Anticommuting sets for eight Majorana fermions with eleven couplings

The γᵢ are Hermitian, with γᵢγⱼ + γⱼγᵢ = 2δᵢⱼ, and act on 16 states, of both fermion parities. A string is a Hermitian product such as iγ₁γ₂, and squares to 1. Enclose the lowest eigenvalue E₀ of
  (a) H = 3iγ₃γ₅ − 3iγ₃γ₆ − iγ₄γ₈ + 3iγ₆γ₈ + 2γ₁γ₃γ₅γ₆ + 2γ₁γ₃γ₅γ₇ + 2γ₁γ₄γ₅γ₈ − γ₁γ₅γ₇γ₈ − 3γ₂γ₃γ₇γ₈ − 2γ₃γ₄γ₆γ₈ + 2γ₄γ₅γ₇γ₈
  (b) H = −2iγ₃γ₅ + 4iγ₃γ₆ − 3iγ₄γ₈ − 4iγ₆γ₈ + 2γ₁γ₃γ₅γ₆ + γ₁γ₃γ₅γ₇ − γ₁γ₄γ₅γ₈ + 2γ₁γ₅γ₇γ₈ − 4γ₂γ₃γ₇γ₈ + 3γ₃γ₄γ₆γ₈ − 3γ₄γ₅γ₇γ₈

Bounds are rounded outwards (lower ones down, upper ones up). Percentages come from the rounded numbers as printed.

(a) Giving each term its own lowest eigenvalue, E₀ ≥ −24. These terms anticommute:
  iγ₃γ₅ with iγ₃γ₆, γ₁γ₄γ₅γ₈, γ₁γ₅γ₇γ₈, γ₂γ₃γ₇γ₈, γ₃γ₄γ₆γ₈, γ₄γ₅γ₇γ₈
  iγ₃γ₆ with iγ₆γ₈, γ₁γ₃γ₅γ₇, γ₂γ₃γ₇γ₈
  iγ₄γ₈ with iγ₆γ₈, γ₁γ₅γ₇γ₈, γ₂γ₃γ₇γ₈
  iγ₆γ₈ with γ₁γ₃γ₅γ₆, γ₁γ₄γ₅γ₈, γ₁γ₅γ₇γ₈, γ₂γ₃γ₇γ₈, γ₄γ₅γ₇γ₈
  γ₁γ₃γ₅γ₆ with γ₁γ₃γ₅γ₇, γ₂γ₃γ₇γ₈, γ₄γ₅γ₇γ₈
  γ₁γ₃γ₅γ₇ with γ₁γ₅γ₇γ₈, γ₃γ₄γ₆γ₈
  γ₁γ₄γ₅γ₈ with γ₁γ₅γ₇γ₈, γ₂γ₃γ₇γ₈, γ₄γ₅γ₇γ₈
  γ₁γ₅γ₇γ₈ with γ₃γ₄γ₆γ₈, γ₄γ₅γ₇γ₈
A sum Σ aP of mutually anticommuting strings squares to Σ a², so it is at least −√(Σ a²). Splitting the terms into such groups,
  3iγ₃γ₅ − 3iγ₃γ₆ − 3γ₂γ₃γ₇γ₈ ≥ −√(9 + 9 + 9) = −3√3
  2γ₁γ₃γ₅γ₇ − 2γ₃γ₄γ₆γ₈ ≥ −√(4 + 4) = −2√2
  2γ₁γ₄γ₅γ₈ + 3iγ₆γ₈ − γ₁γ₅γ₇γ₈ + 2γ₄γ₅γ₇γ₈ ≥ −√(4 + 9 + 1 + 4) = −3√2
  2γ₁γ₃γ₅γ₆ − iγ₄γ₈ ≥ −3 (term by term)
and E₀ ≥ −3 − 5√2 − 3√3 ≥ −15.2673.

Putting a = ⟨P⟩ gives Σ⟨P⟩² ≤ 1 on any such set. These inequalities can be added with weights, even where the sets overlap. The weighted sets
  3 × {iγ₃γ₅, iγ₃γ₆, γ₂γ₃γ₇γ₈}
  1 × {iγ₄γ₈, iγ₆γ₈, γ₂γ₃γ₇γ₈}
  1 × {iγ₆γ₈, γ₁γ₃γ₅γ₆, γ₂γ₃γ₇γ₈}
  2 × {γ₁γ₃γ₅γ₇, γ₁γ₅γ₇γ₈, γ₃γ₄γ₆γ₈}
  1 × {iγ₃γ₅, γ₁γ₄γ₅γ₈, γ₁γ₅γ₇γ₈, γ₄γ₅γ₇γ₈}
  1 × {iγ₆γ₈, γ₁γ₃γ₅γ₆, γ₄γ₅γ₇γ₈}
  1 × {iγ₆γ₈, γ₁γ₄γ₅γ₈, γ₁γ₅γ₇γ₈, γ₄γ₅γ₇γ₈}
add up to 4⟨iγ₃γ₅⟩² + 3⟨iγ₃γ₆⟩² + ⟨iγ₄γ₈⟩² + 4⟨iγ₆γ₈⟩² + 2⟨γ₁γ₃γ₅γ₆⟩² + 2⟨γ₁γ₃γ₅γ₇⟩² + 2⟨γ₁γ₄γ₅γ₈⟩² + 4⟨γ₁γ₅γ₇γ₈⟩² + 5⟨γ₂γ₃γ₇γ₈⟩² + 2⟨γ₃γ₄γ₆γ₈⟩² + 3⟨γ₄γ₅γ₇γ₈⟩² ≤ 10. By Cauchy–Schwarz, with each squared coupling divided by its coefficient in that sum,
  ⟨H⟩² ≤ 10·(9/4 + 9/3 + 1 + 9/4 + 4/2 + 4/2 + 4/2 + 1/4 + 9/5 + 4/2 + 4/3) = 1193/6,
so E₀ ≥ −14.1009.

For an upper bound, start from the uniform mixture with iγ₁γ₅ = −1, iγ₃γ₆ = iγ₄γ₈ = 1. With c = cos θ and s = sin θ, U = exp(iθG/2) has U†PU = cP + i·sPG if P anticommutes with G. Apply U in turn for
  G = iγ₅γ₆, c₁ = 12/13, s₁ = 5/13
  G = iγ₄γ₆, c₂ = 12/13, s₂ = −5/13
  G = γ₂γ₆γ₇γ₈, c₃ = 12/13, s₃ = 5/13
  G = iγ₁γ₇, c₄ = 12/13, s₄ = 5/13
Only products of the fixed strings have nonzero means in the starting state, so ⟨iγ₃γ₅⟩ = −s₁ = −5/13, ⟨iγ₃γ₆⟩ = c₁c₂c₃ = 1728/2197, ⟨iγ₄γ₈⟩ = c₂c₃ = 144/169, ⟨iγ₆γ₈⟩ = s₂ = −5/13, ⟨γ₁γ₃γ₅γ₆⟩ = −c₂c₃c₄ = −1728/2197, ⟨γ₁γ₃γ₅γ₇⟩ = ⟨γ₁γ₅γ₇γ₈⟩ = 0, ⟨γ₁γ₄γ₅γ₈⟩ = −c₁c₂c₃c₄ = −20736/28561, ⟨γ₂γ₃γ₇γ₈⟩ = c₁c₂s₃c₄ = 8640/28561, ⟨γ₃γ₄γ₆γ₈⟩ = c₁ = 12/13, ⟨γ₄γ₅γ₇γ₈⟩ = −c₁c₂c₃s₄ = −8640/28561. This gives ⟨H⟩ = 3·(−5/13) − 3·(1728/2197) − 144/169 + 3·(−5/13) + 2·(−1728/2197) + 2·(−20736/28561) − 3·(8640/28561) − 2·(12/13) + 2·(−8640/28561) ≤ −11.9031.

Hence −14.1009 ≤ E₀ ≤ −11.9031, a gap of 18% of the trial energy's depth below the spectrum's mean (at 0). Numerically (uncertified) E₀ ≈ −12.9515, so the lower bound has 52% of the slack. In the numerical ground state the sets have Σ⟨P⟩² ≈ 0.86, 0.86, 0.79, 0.86, 0.86, 0.86, 0.84. Equality in the bound would need, among other things, ⟨γ₁γ₃γ₅γ₇⟩ ≈ −0.71, ⟨iγ₆γ₈⟩ ≈ −0.53 and ⟨γ₁γ₄γ₅γ₈⟩ ≈ −0.71, where that state has −0.52, −0.45 and −0.60.

(b) Term by term, E₀ ≥ −29. Grouping the terms,
  −2iγ₃γ₅ + 4iγ₃γ₆ − 4γ₂γ₃γ₇γ₈ ≥ −√(4 + 16 + 16) = −6
  2γ₁γ₃γ₅γ₆ − 4iγ₆γ₈ − 3γ₄γ₅γ₇γ₈ ≥ −√(4 + 16 + 9) = −√29
  γ₁γ₃γ₅γ₇ + 3γ₃γ₄γ₆γ₈ + 2γ₁γ₅γ₇γ₈ ≥ −√(1 + 9 + 4) = −√14
  −3iγ₄γ₈ − γ₁γ₄γ₅γ₈ ≥ −4 (term by term)
and E₀ ≥ −10 − √14 − √29 ≥ −19.1269.

The weighted sets
  4 × {iγ₃γ₅, iγ₃γ₆, γ₂γ₃γ₇γ₈}
  1 × {iγ₃γ₆, iγ₆γ₈, γ₂γ₃γ₇γ₈}
  4 × {iγ₄γ₈, iγ₆γ₈, γ₂γ₃γ₇γ₈}
  1 × {iγ₃γ₅, γ₁γ₅γ₇γ₈, γ₃γ₄γ₆γ₈}
  3 × {γ₁γ₃γ₅γ₇, γ₁γ₅γ₇γ₈, γ₃γ₄γ₆γ₈}
  3 × {iγ₆γ₈, γ₁γ₃γ₅γ₆, γ₄γ₅γ₇γ₈}
  2 × {iγ₆γ₈, γ₁γ₄γ₅γ₈, γ₁γ₅γ₇γ₈, γ₄γ₅γ₇γ₈}
add up to 5⟨iγ₃γ₅⟩² + 5⟨iγ₃γ₆⟩² + 4⟨iγ₄γ₈⟩² + 10⟨iγ₆γ₈⟩² + 3⟨γ₁γ₃γ₅γ₆⟩² + 3⟨γ₁γ₃γ₅γ₇⟩² + 2⟨γ₁γ₄γ₅γ₈⟩² + 6⟨γ₁γ₅γ₇γ₈⟩² + 9⟨γ₂γ₃γ₇γ₈⟩² + 4⟨γ₃γ₄γ₆γ₈⟩² + 5⟨γ₄γ₅γ₇γ₈⟩² ≤ 18. By Cauchy–Schwarz,
  ⟨H⟩² ≤ 18·(4/5 + 16/5 + 9/4 + 16/10 + 4/3 + 1/3 + 1/2 + 4/6 + 16/9 + 9/4 + 9/5) = 1486/5,
so E₀ ≥ −17.2395.

For an upper bound, start from the uniform mixture with iγ₃γ₆ = iγ₅γ₇ = −1, iγ₄γ₈ = 1. Apply U in turn for
  G = iγ₁γ₇, c₁ = 21/29, s₁ = −20/29
  G = γ₂γ₆γ₇γ₈, c₂ = 12/13, s₂ = −5/13
  G = iγ₃γ₈, c₃ = 24/25, s₃ = 7/25
  G = iγ₁γ₃γ₄γ₅γ₆γ₇, c₄ = 40/41, s₄ = −9/41
Then ⟨iγ₃γ₅⟩ = ⟨γ₁γ₃γ₅γ₇⟩ = 0, ⟨iγ₃γ₆⟩ = −c₂c₃ = −288/325, ⟨iγ₄γ₈⟩ = c₂c₃c₄ = 2304/2665, ⟨iγ₆γ₈⟩ = c₂s₃c₄ = 672/2665, ⟨γ₁γ₃γ₅γ₆⟩ = s₁c₂c₃ = −1152/1885, ⟨γ₁γ₄γ₅γ₈⟩ = −s₁c₂c₃c₄ = 9216/15457, ⟨γ₁γ₅γ₇γ₈⟩ = s₄ = −9/41, ⟨γ₂γ₃γ₇γ₈⟩ = −s₂ = 5/13, ⟨γ₃γ₄γ₆γ₈⟩ = −c₄ = −40/41, ⟨γ₄γ₅γ₇γ₈⟩ = c₁c₃c₄ = 4032/5945. This gives ⟨H⟩ = 4·(−288/325) − 3·(2304/2665) − 4·(672/2665) + 2·(−1152/1885) − 9216/15457 + 2·(−9/41) − 4·(5/13) + 3·(−40/41) − 3·(4032/5945) ≤ −15.9043.

Hence −17.2395 ≤ E₀ ≤ −15.9043, a gap of 8.4% of the trial energy's depth below the spectrum's mean (at 0). Numerically E₀ ≈ −16.3190, so the lower bound has 69% of the slack. In the ground state the sets have Σ⟨P⟩² ≈ 0.89, 0.93, 0.97, 0.97, 0.94, 0.91, 0.93. Equality in the bound would need, among other things, ⟨iγ₆γ₈⟩ ≈ 0.42, ⟨iγ₃γ₅⟩ ≈ 0.42 and ⟨γ₁γ₅γ₇γ₈⟩ ≈ −0.35, where that state has 0.32, 0.24 and −0.21.